He₂³⁺ at a bond length of 3: bounding the mean of (2z² − x² − y²)/2 from both sides by a moment bootstrap

An electron moves around two fixed nuclei on the z axis: A, of charge 2, at z = −1.5, and B, of charge 2, at z = 1.5. Its distances are a from A and b from B. E is the ground-state energy. In atomic units, without the constant Coulomb energy between A and B,
  H = −∇²/2 + V, with V = −2/a − 2/b.
Take it as known from a trial state that E ≤ −2.71454. The trial state's other means are not bounds, however. The task is to bound the mean of (2z² − x² − y²)/2 in the exact state, without a basis set.

Use the prolate spheroidal coordinates λ = (a + b)/3 and μ = (a − b)/3, and let p = λ² − μ², so that λ ≥ 1, −1 ≤ μ ≤ 1 and V = −8λ/(3p). The lowest state is unique and has no nodes, so it is a function of λ and μ that is even in μ. With Δ = ∇²,
  |∇λ|² = 4(λ² − 1)/(9p), |∇μ|² = 4(1 − μ²)/(9p), ∇λ·∇μ = 0, Δλ = 8λ/(9p), Δμ = −8μ/(9p).
The quantity to bound is the mean of O = 9/8 − 9λ²/8 − 9μ²/8 + 27λ²μ²/8. In the trial state, which comes from a large variational calculation, this mean is about 1.94 (computed).

Let ψ be the lowest state, ⟨X⟩ the mean of X with weight |ψ|², and g = ∇ ln ψ. For any function f, ⟨f(H − E)⟩ = 0, which after integrating by parts reads
  ⟨f|g|²/2 + f(V − E) − Δf/4⟩ = 0.
For any vector field Y, integrating by parts gives
  ⟨Y·g + div Y/2⟩ = 0,
where div(h∇v) = ∇h·∇v + hΔv. Here Y and ∇f must stay bounded near the charges, have no jumps, and grow at most like a power, so that no boundary term is left. The bootstrap keeps a few of these identities, forgets that they come from a wave function, and allows any probability distribution of the configuration and of g that satisfies them. The bound is the most extreme mean of any allowed distribution. An identity that this distribution already satisfies can't improve it alone. One that it violates may not either, if other distributions tie with it. To prove a bound, add the identities with multipliers, so that f and Y become sums. Completing the square in g gives
  ⟨f(V − E) − Δf/4 + div Y/2 − |Y|²/(2f)⟩ ≤ 0, provided that f ≥ 0.
As f ≥ 0, this stays true with E raised to −2.71454. Call the function in these brackets U. Then if O + U ≥ C everywhere, ⟨O⟩ ≥ C, and if O − U ≤ C everywhere, ⟨O⟩ ≤ C. “Proved” means that this was verified rigorously for all configurations by Bernstein subdivision. Proved bounds are rounded outwards. Limits are for ε → 0⁺, and a vanishing probability can still add to a mean that is large there. The distributions are rounded, so they meet even the kept identities only to within about 3% of their terms.

Each round scans a list of 26 simple identities for single additions, taking each f with its matching Y. It also looks for groups, by adding all the identities up to some degree and, if they gain, dropping the least useful in turn. It sets aside additions that gain too little, are numerically doubtful, or would bring more than 6 new identities or 14 in all. Of the rest it keeps the one with the largest estimate of ln(old gap/new gap)/(n + 1), even if another has a better bound. Here n is the number of identities added, and the gap is to the trial state's mean of O. Any other additions shown are picked afterwards, and only if their bounds are worse and don't nearly tie. The tests on the distributions also come afterwards, and play no part in the choice.

First the lower bound. Start with (1) and (2):
  (1) f = 1: ⟨|g|²⟩/2 − 8⟨λ/p⟩/3 − E = 0.
  (2) Y = ∇λ: ⟨∇λ·g⟩ + 4⟨λ/p⟩/9 = 0.
No bound is found with these alone, so the search first adds (3) and (4):
  (3) f = λ³: ⟨λ³|g|²⟩/2 + 2⟨λ/p⟩/3 − 4⟨λ³/p⟩/3 − 8⟨λ⁴/p⟩/3 − E⟨λ³⟩ = 0.
  (4) Y = λ³∇λ: ⟨λ³∇λ·g⟩ + 10⟨λ⁴/p⟩/9 − 2⟨λ²/p⟩/3 = 0.
With f = 0.4λ³ − 0.35 and Y = (0.1 + 0.9λ³)∇λ, ⟨O⟩ ≥ −0.7 is proved.
The allowed distribution with the smallest ⟨O⟩ is about this one (computed), which no wave function has:
  probability 0.81 at λ = 1.47, μ = 0 (in the midplane), with g = −3.21∇λ
  probability 0.19 at λ = 1.031, μ = 1 (on the axis, 0.047 from B), with g = −12.3∇λ

Round 1. Some of the candidate identities, tested on this distribution with E = −2.71454:
  (5) Y = λμ∇μ: ⟨λμ∇μ·g⟩ + 2⟨λ/p⟩/9 − 2⟨λμ²/p⟩/3 = 0.
    Here the left side is 0 + 0.81 − 2.07 ≈ −1.26.
  (6) Y = λ∇λ: ⟨λ∇λ·g⟩ + 2⟨λ²/p⟩/3 − 2⟨1/p⟩/9 = 0.
    Here the left side is −1.98 + 2.68 − 0.75 ≈ −0.05.
  (7) f = μ²: ⟨μ²|g|²⟩/2 − 2⟨1/p⟩/9 + 2⟨μ²/p⟩/3 − 8⟨λμ²/p⟩/3 − E⟨μ²⟩ = 0.
    Here the left side is 6.39 − 0.75 + 2.01 − 8.30 + 0.52 ≈ −0.13.
  (8) Y = μ²∇λ: ⟨μ²∇λ·g⟩ + 4⟨λμ²/p⟩/9 = 0.
    Here the left side is −1.04 + 1.38 ≈ 0.34.
  (9) Y = μ∇μ: ⟨μ∇μ·g⟩ + 2⟨1/p⟩/9 − 2⟨μ²/p⟩/3 = 0.
    Here the left side is 0 + 0.75 − 2.01 ≈ −1.26.
Adding identities to those kept so far would give (computed):
  (5): ⟨O⟩ ≥ 0.72
  (6): ⟨O⟩ ≥ −0.56
  (7) and (8): ⟨O⟩ ≥ −0.18
  (9): ⟨O⟩ ≥ 0.79
Keep (9). With f = 1.1 + 1.04λ³ and Y = (5 + 3.6λ³)∇λ − 7μ∇μ, ⟨O⟩ ≥ 0.73 is proved.
The allowed distribution with the smallest ⟨O⟩ is about this one (computed), which no wave function has:
  probability 0.572 at λ = 1.072, μ = 0.81 (0.39 from B), with g = −3.96∇λ + 2.38∇μ
  probability 0.33 at λ = 1.5, μ = 0 (in the midplane), with g = −3.72∇λ
  probability 0.098 at λ = 1.18, μ = 1 (on the axis, 0.27 from B), with g = −3.89∇λ + 2.49∇μ
  probability 0.025ε³ at λ = 1/ε + 1, μ = 0 (far away, in the midplane), with g = −3.46∇λ

Round 2. Some of the candidate identities, tested on this distribution with E = −2.71454:
  (10) Y = λ²∇λ: ⟨λ²∇λ·g⟩ + 8⟨λ³/p⟩/9 − 4⟨λ/p⟩/9 = 0.
    Here the left side is −1.27 + 2.08 − 0.78 ≈ 0.03.
  (11) Y = λ²μ²∇λ: ⟨λ²μ²∇λ·g⟩ + 8⟨λ³μ²/p⟩/9 − 4⟨λμ²/p⟩/9 = 0.
    Here the left side is −0.47 + 1.20 − 0.49 ≈ 0.24.
  (8) as above.
    Here the left side is −0.369 + 0.494 ≈ 0.125.
  (5) as above.
    Here the left side is 0.366 + 0.391 − 0.740 ≈ 0.017.
Adding identities to those kept so far would give (computed):
  (10): no gain (meaning under about 1% of what is left to gain)
  (11): ⟨O⟩ ≥ 1.13
  (8): ⟨O⟩ ≥ 1.00
  (5): no gain
Keep (11). With f = 2.9 + 0.4λ³ and Y = (9.2 + 0.8λ³ + 2.5λ²μ²)∇λ − 9μ∇μ, ⟨O⟩ ≥ 1.11 is proved.
The allowed distribution with the smallest ⟨O⟩ is about this one (computed), which no wave function has:
  probability 0.51 at λ = 1.05, μ = 0.8 (0.38 from B), with g = −3.54∇λ + 2.14∇μ
  probability 0.3 at λ = 1.52, μ = 0 (in the midplane), with g = −2.79∇λ
  probability 0.19 at λ = 1.36, μ = 1 (on the axis, 0.54 from B), with g = −4.05∇λ + 2.3∇μ

Round 3. Some of the candidate identities, tested on this distribution with E = −2.71454:
  (12) f = λ²: ⟨λ²|g|²⟩/2 + 2⟨1/p⟩/9 − 2⟨λ²/p⟩/3 − 8⟨λ³/p⟩/3 − E⟨λ²⟩ = 0.
    Here the left side is 2.75 + 0.32 − 1.29 − 6.12 + 4.36 ≈ 0.02.
  (10) as above.
    Here the left side is −1.32 + 2.04 − 0.74 ≈ −0.02.
  (13) f = λ: ⟨λ|g|²⟩/2 − 2⟨λ/p⟩/9 − 8⟨λ²/p⟩/3 − E⟨λ⟩ = 0.
    Here the left side is 2.14 − 0.37 − 5.14 + 3.39 ≈ 0.02.
  (6) as above.
    Here the left side is −0.97 + 1.29 − 0.32 ≈ 0.00.
  (14) Y = μ³∇μ: ⟨μ³∇μ·g⟩ + 2⟨μ²/p⟩/3 − 10⟨μ⁴/p⟩/9 = 0.
    Here the left side is 0.193 + 0.620 − 0.750 ≈ 0.063.
  (7) as above.
    Here the left side is 1.15 − 0.32 + 0.62 − 2.79 + 1.40 ≈ 0.06.
  (8) as above.
    Here the left side is −0.456 + 0.465 ≈ 0.009.
Adding identities to those kept so far would give (computed):
  (10) and (12): ⟨O⟩ ≥ 1.16
  (6) and (13): ⟨O⟩ ≥ 1.17
  (14): ⟨O⟩ ≥ 1.31
  (7) and (8): ⟨O⟩ ≥ 1.24
Keep (14). With f = 6 + 0.14λ³ and Y = (18.2 − 0.07λ³ + 3λ²μ²)∇λ + (5μ³ − 21μ)∇μ, ⟨O⟩ ≥ 1.29 is proved.
The allowed distribution with the smallest ⟨O⟩ is about this one (computed), which no wave function has:
  probability 0.538 at λ = 1.056, μ = 0.73 (0.49 from B), with g = −3.23∇λ + 2.17∇μ
  probability 0.2 at λ = 1.227, μ = 1 (on the axis, 0.34 from B), with g = −3.61∇λ + 2.56∇μ
  probability 0.19 at λ = 1.73, μ = 0 (in the midplane), with g = −2.65∇λ
  probability 0.059 at λ = 1.56, μ = 1 (on the axis, 0.84 from B), with g = −3.86∇λ + 2.45∇μ
  probability 0.013 at λ = 1.3, μ = 1 (on the axis, 0.45 from B), with g = −3.66∇λ + 2.54∇μ

Round 4. Some of the candidate identities, tested on this distribution with E = −2.71454:
  (15) f = λμ⁴: ⟨λμ⁴|g|²⟩/2 − 4⟨λμ²/p⟩/3 + 2⟨λμ⁴/p⟩ − 8⟨λ²μ⁴/p⟩/3 − E⟨λμ⁴⟩ = 0.
    Here the left side is 1.28 − 1.46 + 1.70 − 2.72 + 1.40 ≈ 0.20.
  (16) Y = λμ⁴∇λ: ⟨λμ⁴∇λ·g⟩ + 2⟨λ²μ⁴/p⟩/3 − 2⟨μ⁴/p⟩/9 = 0.
    Here the left side is −0.625 + 0.680 − 0.160 ≈ −0.105.
  (7) as above.
    Here the left side is 1.19 − 0.32 + 0.63 − 2.92 + 1.52 ≈ 0.10.
  (8) as above.
    Here the left side is −0.525 + 0.486 ≈ −0.039.
  (6) as above.
    Here the left side is −1.00 + 1.30 − 0.32 ≈ −0.02.
Adding identities to those kept so far would give (computed):
  (15) and (16): ⟨O⟩ ≥ 1.58
  (7) and (8): ⟨O⟩ ≥ 1.33
  (6): no gain
Keep (15) and (16). Leaving one of them out would give, for example (computed):
  (16) alone: ⟨O⟩ ≥ 1.39
  (15) alone: ⟨O⟩ ≥ 1.33
With f = 6.11 + 0.233λ³ − 2λμ⁴ and Y = (18.5 − 0.01λ³ + 4λ²μ² − 8λμ⁴)∇λ + (10μ³ − 25μ)∇μ, ⟨O⟩ ≥ 1.55 is proved.

Now the upper bound. Start with (1) and (2).
No bound is found with these alone, so the search first adds (3) and (4).
With f = 0.48λ³ − 0.43 and Y = (0.5 + 0.7λ³)∇λ, ⟨O⟩ ≤ 6.3 is proved.
The allowed distribution with the largest ⟨O⟩ is about this one (computed), which no wave function has:
  probability 0.76 at λ = 1.82, μ = 1 (on the axis, 1.2 from B), with g = −1.92∇λ
  probability 0.24 at λ = 1.031, μ = 1 (on the axis, 0.047 from B), with g = −13.2∇λ

Round 1. Some of the candidate identities, tested on this distribution with E = −2.71454:
  (17) Y = λ²μ∇μ: ⟨λ²μ∇μ·g⟩ + 2⟨λ²/p⟩/9 − 2⟨λ²μ²/p⟩/3 = 0.
    Here the left side is 0 + 1.14 − 3.43 ≈ −2.29.
  (10) as above.
    Here the left side is −3.64 + 5.47 − 2.01 ≈ −0.18.
  (6) as above.
    Here the left side is −2.63 + 3.43 − 0.92 ≈ −0.12.
  (13) as above.
    Here the left side is 10.7 − 1.0 − 13.7 + 4.4 ≈ 0.4.
  (7) as above.
    Here the left side is 9.9 − 0.9 + 2.8 − 12.1 + 2.7 ≈ 2.4.
  (8) as above.
    Here the left side is −2.06 + 2.01 ≈ −0.05.
Adding identities to those kept so far would give (computed):
  (17): ⟨O⟩ ≤ 3.2
  (10): ⟨O⟩ ≤ 6.0
  (6): ⟨O⟩ ≤ 6.0
  (6) and (13): ⟨O⟩ ≤ 5.1
  (7) and (8): ⟨O⟩ ≤ 6.1
Keep (17). With f = 0.97 + 0.5λ³ and Y = (4 + λ³)∇λ − 5λ²μ∇μ, ⟨O⟩ ≤ 3.24 is proved.
The allowed distribution with the largest ⟨O⟩ is about this one (computed), which no wave function has:
  probability 0.797 at λ = 1.161, μ = 0.87 (0.44 from B), with g = −3.18∇λ + 3.35∇μ
  probability 0.16 at λ = 1.96, μ = 1 (on the axis, 1.4 from B), with g = −2.44∇λ + 4.06∇μ
  probability 0.043 at λ = 1, μ = 0.89 (between A and B, 0.17 from B), with g = −3.4∇λ + 3.03∇μ

Round 2. Some of the candidate identities, tested on this distribution with E = −2.71454:
  (11) as above.
    Here the left side is −1.34 + 1.94 − 0.65 ≈ −0.05.
  (18) f = λ²μ²: ⟨λ²μ²|g|²⟩/2 − 2⟨λ²/p⟩/9 + 2⟨μ²/p⟩/9 − 8⟨λ³μ²/p⟩/3 − E⟨λ²μ²⟩ = 0.
    Here the left side is 2.79 − 0.50 + 0.28 − 5.83 + 3.97 ≈ 0.71.
  (13) as above.
    Here the left side is 2.68 − 0.42 − 5.98 + 3.48 ≈ −0.24.
  (6) as above.
    Here the left side is −1.11 + 1.49 − 0.36 ≈ 0.02.
  (9) as above.
    Here the left side is 0.476 + 0.358 − 0.827 ≈ 0.007.
Adding identities to those kept so far would give (computed):
  (6) and (13): no gain
  (11) and (18): ⟨O⟩ ≤ 2.34
  (9): ⟨O⟩ ≤ 3.09
Keep (11) and (18). Leaving one of them out would give, for example (computed):
  (11) alone: ⟨O⟩ ≤ 3.13
  (18) alone: ⟨O⟩ ≤ 2.75
With f = 0.04 + 0.23λ³ + 1.33λ²μ² and Y = (1.7 + 0.8λ³ + 3λ²μ²)∇λ − 4.5λ²μ∇μ, ⟨O⟩ ≤ 2.36 is proved.
The allowed distribution with the largest ⟨O⟩ is about this one (computed), which no wave function has:
  probability 0.782 at λ = 1.175, μ = 0.72 (0.68 from B), with g = −3.77∇λ + 3.28∇μ
  probability 0.15 at λ = 1.76, μ = 1 (on the axis, 1.1 from B), with g = −2.84∇λ + 2.57∇μ
  probability 0.068 at λ = 1.045, μ = 1 (on the axis, 0.068 from B), with g = −3.36∇λ + 2.8∇μ
  probability 0.016ε³ at λ = 1/ε + 1, μ = 1 (far away, on the axis, on the side of B), with g = −3.48∇λ

Round 3. Some of the candidate identities, tested on this distribution with E = −2.71454:
  (5) as above.
    Here the left side is 0.539 + 0.436 − 0.967 ≈ 0.008.
  (9) as above.
    Here the left side is 0.458 + 0.382 − 0.854 ≈ −0.014.
  (13) as above.
    Here the left side is 3.16 − 0.44 − 6.08 + 3.40 ≈ 0.04.
  (6) as above.
    Here the left side is −1.12 + 1.52 − 0.38 ≈ 0.02.
  (19) Y = λμ³∇μ: ⟨λμ³∇μ·g⟩ + 2⟨λμ²/p⟩/3 − 10⟨λμ⁴/p⟩/9 = 0.
    Here the left side is 0.28 + 0.97 − 1.32 ≈ −0.07.
  (7) as above.
    Here the left side is 1.55 − 0.38 + 0.85 − 3.87 + 1.69 ≈ −0.16.
  (8) as above.
    Here the left side is −0.591 + 0.645 ≈ 0.054.
Adding identities to those kept so far would give (computed):
  (5): ⟨O⟩ ≤ 2.32
  (9): ⟨O⟩ ≤ 2.29
  (6) and (13): ⟨O⟩ ≤ 2.28
  (19): ⟨O⟩ ≤ 2.23
  (7) and (8): ⟨O⟩ ≤ 2.28
Keep (19). With f = 0.147 + 0.02λ³ + 2.3λ²μ² and Y = (2 − 0.06λ³ + 6.7λ²μ²)∇λ + (−4.2λ²μ − 2λμ³)∇μ, ⟨O⟩ ≤ 2.25 is proved.
The allowed distribution with the largest ⟨O⟩ is about this one (computed), which no wave function has:
  probability 0.46 at λ = 1.106, μ = 0.9 (0.31 from B), with g = −3.49∇λ + 2.54∇μ
  probability 0.43 at λ = 1.21, μ = 0.59 (0.93 from B), with g = −3.92∇λ + 3.05∇μ
  probability 0.11 at λ = 1.9, μ = 1 (on the axis, 1.4 from B), with g = −3∇λ + 2.21∇μ
  probability 0.17ε at λ = 1 + ε, μ = 1 (at B), with g = −3.5∇λ + 2.51∇μ
  probability 0.0067ε³ at λ = 1/ε + 1, μ = 0 (far away, in the midplane), with g = 3∇λ

Round 4. Some of the candidate identities, tested on this distribution with E = −2.71454:
  (13) as above.
    Here the left side is 2.86 − 0.41 − 5.77 + 3.36 ≈ 0.04.
  (7) as above.
    Here the left side is 1.40 − 0.36 + 0.78 − 3.53 + 1.72 ≈ 0.01.
  (12) as above.
    Here the left side is 3.64 + 0.36 − 1.44 − 6.83 + 4.31 ≈ 0.04.
  (10) as above.
    Here the left side is −1.46 + 2.28 − 0.83 ≈ −0.01.
  (8) as above.
    Here the left side is −0.567 + 0.589 ≈ 0.022.
  (6) as above.
    Here the left side is −1.08 + 1.44 − 0.36 ≈ 0.00.
  (9) as above.
    Here the left side is 0.416 + 0.361 − 0.775 ≈ 0.002.
Adding identities to those kept so far would give (computed):
  (10) and (12): ⟨O⟩ ≤ 2.226
  (7), (8) and (13): ⟨O⟩ ≤ 2.115
  (6) and (13): ⟨O⟩ ≤ 2.217
  (9): ⟨O⟩ ≤ 2.224
Keep (7), (8) and (13). Leaving one of them out would give, for example (computed):
  (7) and (13) alone: ⟨O⟩ ≤ 2.203
  (8) and (13) alone: ⟨O⟩ ≤ 2.161
With f = 0.892 − 0.7λ + μ² + 0.094λ³ + 2.18λ²μ² and Y = (0.39 + 6μ² + 0.3λ³ + 5.2λ²μ²)∇λ + (−4.7λ²μ − 3λμ³)∇μ, ⟨O⟩ ≤ 2.122 is proved.

Together, 1.55 ≤ ⟨O⟩ ≤ 2.122.